Limits on short-range order in an alloy on the bcc lattice

The infinite bcc lattice consists of the integer points (x, y, z) with all three coordinates even or all odd, with metric R² = x² + y² + z². A fraction θ of the sites hold solute atoms (n = 1), and the rest host atoms (n = 0). Each symmetry class of pairs has a mean P = ⟨nᵢnⱼ⟩ and a Warren–Cowley parameter α = (P − θ²)/(θ − θ²).

class | R² | example | pairs per site
1 | 3 | (0,0,0) to (1,1,1) | 4
4 | 11 | (0,0,0) to (3,1,1) | 12

Bound α₄ from both sides, over all arrangements with (θ, α₁) = (1/2, 0.05), (1/5, 0.8), (2/5, 0.4), (1/2, −0.9), (1/6, 0.6), (1/5, 0.5), (2/5, −0.1) or (1/2, 0.35).

An inequality that holds in every state of a small cluster can be averaged over all the cluster's symmetry images. That makes it a linear constraint on the moments (θ, P₁, P₄) in any configuration, periodic or not. Below, a, b, c, … are the values on a cluster's sites, in order, and brackets give the classes of their pairs. Coexisting domains of periodic structures attain any weighted mean of their moments.

For (1/2, 0.05), P = (1 + α)/4.
Trivially P₁ ≥ 0, so α₁ ≥ −1. Let I be solute atoms only where x ≡ 0 mod 2 (2-site cell, B2 order), with moments (1/2, 0, 0). Pure I attains it.
On the pair a (0,0,0), b (1,1,1) [in class 1], L₁ = ⟨a(1−b)⟩ = θ − P₁ ≥ 0.
P₁ = θ − L₁ ≤ 1/2, so α₁ ≤ 1. Let II be the pure host, with moments (0, 0, 0). Let III be the pure solute, with moments (1, 1, 1). The mixture (1/2) II + (1/2) III attains it.

Now fix α₁ = 0.05, so that P₁ = 21/80.
On the 5-site cluster a (1,1,−1), b (−2,0,0), c (0,0,0), d (1,−1,1), e (0,2,2) [ac, cd in class 1; bc in a further class 2, with R² = 4; ad, ce in a further class 3, with R² = 8; ab, ae, bd, de in 4; be in a further class 5, with R² = 12], the integer N = a+b−c+d+e has ⟨N⟩ = 3θ and ⟨N²⟩ = 5θ − 4P₁ + 8P₄ − 2P₂ + 2P₅, so (N−1)(N−2) ≥ 0 gives 1 − 2θ − 2P₁ + 4P₄ − P₂ + P₅ ≥ 0. On a (0,0,0), b (2,2,0), c (3,1,1), d (1,3,1), e (0,0,2) [bc, bd in 1; ae in 2; ab, cd in 3; ac, ad, ce, de in 4; be in 5], N = a−b+c+d+e has ⟨N⟩ = 3θ and ⟨N²⟩ = 5θ − 4P₁ + 8P₄ + 2P₂ − 2P₅, so (N−1)(N−2) ≥ 0 gives 1 − 2θ − 2P₁ + 4P₄ + P₂ − P₅ ≥ 0. Adding these two cancels P₂ and P₅ and leaves 2 − 4θ − 4P₁ + 8P₄ ≥ 0, or L₂ = 1 − 2θ − 2P₁ + 4P₄ ≥ 0.
P₄ = (2θ + 2P₁ + L₂ − 1)/4 ≥ 21/160, so α₄ ≥ −19/40. Let IV be solute atoms only at (0,0,−2), (1,1,−1), (0,−2,0), (−2,0,0), (0,0,0), (−2,2,0), (1,−1,1), (−1,1,1), (3,3,1), (0,−2,2), (−2,0,2), (−2,2,2), (3,1,3), (−1,3,3), (1,3,3), (1,1,5), with periods (4,4,0), (4,0,4), (0,4,4) (32-site cell, space group R-3m), with moments (1/2, 21/64, 11/64). The mixture (1/5) I + (4/5) IV only reaches −9/20.
On a (0,0,0), b (1,1,1), c (3,1,1), d (1,3,1), e (0,0,2) [ab, be in 1; ae, bc, bd in 2; cd in 3; ac, ad, ce, de in 4], N = a+b−c−d+e has ⟨N⟩ = θ and ⟨N²⟩ = 5θ + 4P₁ − 8P₄ − 2P₂ + 2P₃, so N(N−1) ≥ 0 gives 2θ + 2P₁ − 4P₄ − P₂ + P₃ ≥ 0. On a (3,1,−1), b (0,0,0), c (2,0,0), d (0,2,0), e (3,1,1) [ac, ce in 1; ae, bc, bd in 2; cd in 3; ab, ad, be, de in 4], N = a−b+c−d+e has ⟨N⟩ = θ and ⟨N²⟩ = 5θ + 4P₁ − 8P₄ + 2P₂ − 2P₃, so N(N−1) ≥ 0 gives 2θ + 2P₁ − 4P₄ + P₂ − P₃ ≥ 0. Adding these two cancels P₂ and P₃ and leaves 4θ + 4P₁ − 8P₄ ≥ 0, or L₃ = θ + P₁ − 2P₄ ≥ 0.
P₄ = (θ + P₁ − L₃)/2 ≤ 61/160, so α₄ ≤ 21/40. Let V be solute atoms only at (0,0,0), (2,0,0), (−2,2,0), (0,2,0), (3,1,1), (1,3,1), (3,3,1), (−2,0,2), (0,0,2), (−2,2,2), (0,2,2), (1,−1,3), (1,1,3), (3,1,3), (−1,3,3), (1,1,5), with periods (4,4,0), (4,0,4), (0,4,4) (32-site cell, space group R-3m), with moments (1/2, 11/64, 21/64). The mixture (29/210) II + (76/105) V + (29/210) III only reaches 211/420. These bounds on α₄ span 50% of a lone pair's range, −1 to 1.

For (1/5, 0.8), P = (1 + 4α)/25, so P₁ = 21/125.
On a (0,0,0), b (2,0,0), c (−1,1,1), d (1,1,1), e (1,3,1), f (0,0,2), add these lines, whose means follow the arrows:
  3d + c → 4θ
  −(ac + ad + cf) − 2(bd + df) → −7P₁
  ae + bc + ef → 3P₄
  af − de → 0, in class 2
  bf − ce → 0, in class 3
Over 2⁶ states the least sum is 0, so L₄ = 4θ − 7P₁ + 3P₄ ≥ 0.
P₄ = (7P₁ + L₄ − 4θ)/3 ≥ 47/375, so α₄ ≥ 8/15. Let VI be solute atoms only where x − z ≡ 0, 2 mod 8 (4-site cell, space group Cmme), with moments (1/2, 3/8, 5/24). The mixture (84/125) II + (32/125) VI + (9/125) III attains it.
P₄ = (θ + P₁ − L₃)/2 ≤ 23/125, so α₄ ≤ 9/10. The mixture (1972/2625) II + (256/2625) V + (397/2625) III only reaches 94/105. These bounds on α₄ span 29% of a lone pair's range, −1/4 to 1. They rule out α₄ = 0.

For (2/5, 0.4), P = (4 + 6α)/25, so P₁ = 32/125.
On a (0,0,0), b (2,0,0), c (0,2,0), d (−1,−1,1), e (1,−1,1), f (−1,1,1), g (1,1,1), k (3,1,1), l (1,3,1), m (0,0,2), o (2,0,2), p (0,2,2), add:
  14g + 2(a + m) − 2(k + l) − 3(b + c + e + f + o + p) − 4d → −8θ
  −(ae + af + bk + cl + em + fm + ko + lp) − 2(ag + gm) − 3(bg + cg + go + gp) − 4(ad + dm) → −32P₁
  4(bd + bf + cd + ce + do + dp + ep + fo) + 3(ak + al + bl + ck + km + kp + lm + lo) → 56P₄
  4(am + bo + cp + de + df) − (ab + ac + mo + mp) − 3(eg + fg) − 5(gk + gl) → 0, in class 2
  3(ek + fl) + 2kl − (ao + ap + bm + cm) − 4dg → 0, in class 3
Over 2¹² states the least sum is −6, so L₅ = 3 − 4θ − 16P₁ + 28P₄ ≥ 0.
P₄ = (4θ + 16P₁ + L₅ − 3)/28 ≥ 337/3500, so α₄ ≥ −223/840. Let VII be solute atoms only at (0,0,0), (0,2,0), (0,0,2), (0,2,2), with periods (1,1,1), (4,−4,0), (−3,−1,5) (14-site cell, space group P-1), with moments (2/7, 9/56, 1/24). Let VIII be solute atoms only at (−1,1,−1), (−2,0,0), (0,0,0), (2,4,0), (2,6,0), (−1,−1,1), (1,−1,1), (−1,1,1), (1,1,1), (0,−2,2), (0,0,2), (2,0,2), (0,2,2), (1,−1,3), (3,−1,3), (1,1,3), (3,1,3), (−1,3,3), (2,0,4), (0,4,4), (0,0,8), (0,2,8), with periods (4,0,−4), (1,5,5), (1,−5,5) (60-site cell, space group Imma), with moments (11/30, 5/24, 3/40). The mixture (14/125) VII + (57/100) VIII + (159/500) VI only reaches −139/720.
P₄ = (θ + P₁ − L₃)/2 ≤ 41/125, so α₄ ≤ 7/10. The mixture (333/875) II + (384/875) V + (158/875) III only reaches 24/35. These bounds on α₄ span 58% of a lone pair's range, −2/3 to 1.

For (1/2, −0.9), P = (1 + α)/4, so P₁ = 1/40.
P₄ = (2θ + 2P₁ + L₂ − 1)/4 ≥ 1/80, so α₄ ≥ −19/20. The mixture (97/105) I + (8/105) IV only reaches −199/210.
On a cluster of 10 sites, optimized weights (not listed), checked on all 2¹⁰ states, give L₆ = 15 − 30θ + 77P₁ − 33P₄ ≥ 0.
P₄ = (15 − 30θ + 77P₁ − L₆)/33 ≤ 7/120, so α₄ ≤ −23/30. Let IX be solute atoms only where 3x − z ≡ 0, 2 mod 8 (4-site cell, space group Imma), with moments (1/2, 1/8, 7/24). The mixture (4/5) I + (1/5) IX attains it. These bounds on α₄ span 9.2% of a lone pair's range, −1 to 1. They rule out α₄ = 0.

For (1/6, 0.6), P = (1 + 5α)/36, so P₁ = 1/9.
On a cluster of 14 sites, optimized weights (not listed), checked on all 2¹⁴ states, give L₇ = 60θ − 121P₁ + 75P₄ ≥ 0.
P₄ = (121P₁ + L₇ − 60θ)/75 ≥ 31/675, so α₄ ≥ 49/375. The mixture (5/9) II + (7/27) VII + (5/27) VI only reaches 7/45.
P₄ = (θ + P₁ − L₃)/2 ≤ 5/36, so α₄ ≤ 4/5. The mixture (283/378) II + (32/189) V + (31/378) III only reaches 83/105. These bounds on α₄ span 56% of a lone pair's range, −1/5 to 1. They rule out α₄ = 0.

For (1/5, 0.5), P = (1 + 4α)/25, so P₁ = 3/25.
On a cluster of 16 sites, optimized weights (not listed), checked on all 2¹⁶ states, give L₈ = 5θ − 11P₁ + 9P₄ ≥ 0.
P₄ = (11P₁ + L₈ − 5θ)/9 ≥ 8/225, so α₄ ≥ −1/36. The mixture (9/25) II + (14/25) VII + (2/25) VI only reaches 0.
P₄ = (θ + P₁ − L₃)/2 ≤ 4/25, so α₄ ≤ 3/4. The mixture (356/525) II + (128/525) V + (41/525) III only reaches 31/42. These bounds on α₄ span 62% of a lone pair's range, −1/4 to 1.

For (2/5, −0.1), P = (4 + 6α)/25, so P₁ = 17/125.
On a cluster of 16 sites, optimized weights (not listed), checked on all 2¹⁶ states, give L₉ = 29 − 58θ − 96P₁ + 224P₄ ≥ 0.
P₄ = (58θ + 96P₁ + L₉ − 29)/224 ≥ 907/28000, so α₄ ≥ −1191/2240. Let X be solute atoms only at (0,0,0), (0,0,2), (2,0,2), with periods (1,1,1), (4,0,−4), (0,4,−4) (12-site cell, space group P3₂21), with moments (1/4, 1/8, 1/48). Let XI be solute atoms only where x + y − z ≡ 0, 1, 2 mod 8 (8-site cell, space group R-3m), with moments (3/8, 3/16, 1/16). The mixture (7/125) X + (86/125) XI + (32/125) I only reaches −139/288.
P₄ = (θ + P₁ − L₃)/2 ≤ 67/250, so α₄ ≤ 9/20. Let XII be solute atoms only where x + y + z ≡ 0, 2 mod 5 (5-site cell, space group R-3m), with moments (2/5, 1/20, 1/5). The mixture (172/875) II + (3/175) XII + (688/875) V only reaches 71/168. These bounds on α₄ span 59% of a lone pair's range, −2/3 to 1.

For (1/2, 0.35), P = (1 + α)/4, so P₁ = 27/80.
On a cluster of 17 sites, optimized weights (not listed), checked on all 2¹⁷ states, give L₁₀ = 4 − 4θ − 17P₁ + 21P₄ ≥ 0.
P₄ = (4θ + 17P₁ + L₁₀ − 4)/21 ≥ 299/1680, so α₄ ≥ −121/420. The mixture (4/5) IV + (1/5) VI only reaches −17/60.
P₄ = (θ + P₁ − L₃)/2 ≤ 67/160, so α₄ ≤ 27/40. The mixture (53/210) II + (52/105) V + (53/210) III only reaches 277/420. These bounds on α₄ span 48% of a lone pair's range, −1 to 1.

The searches whose results were kept took 8 s.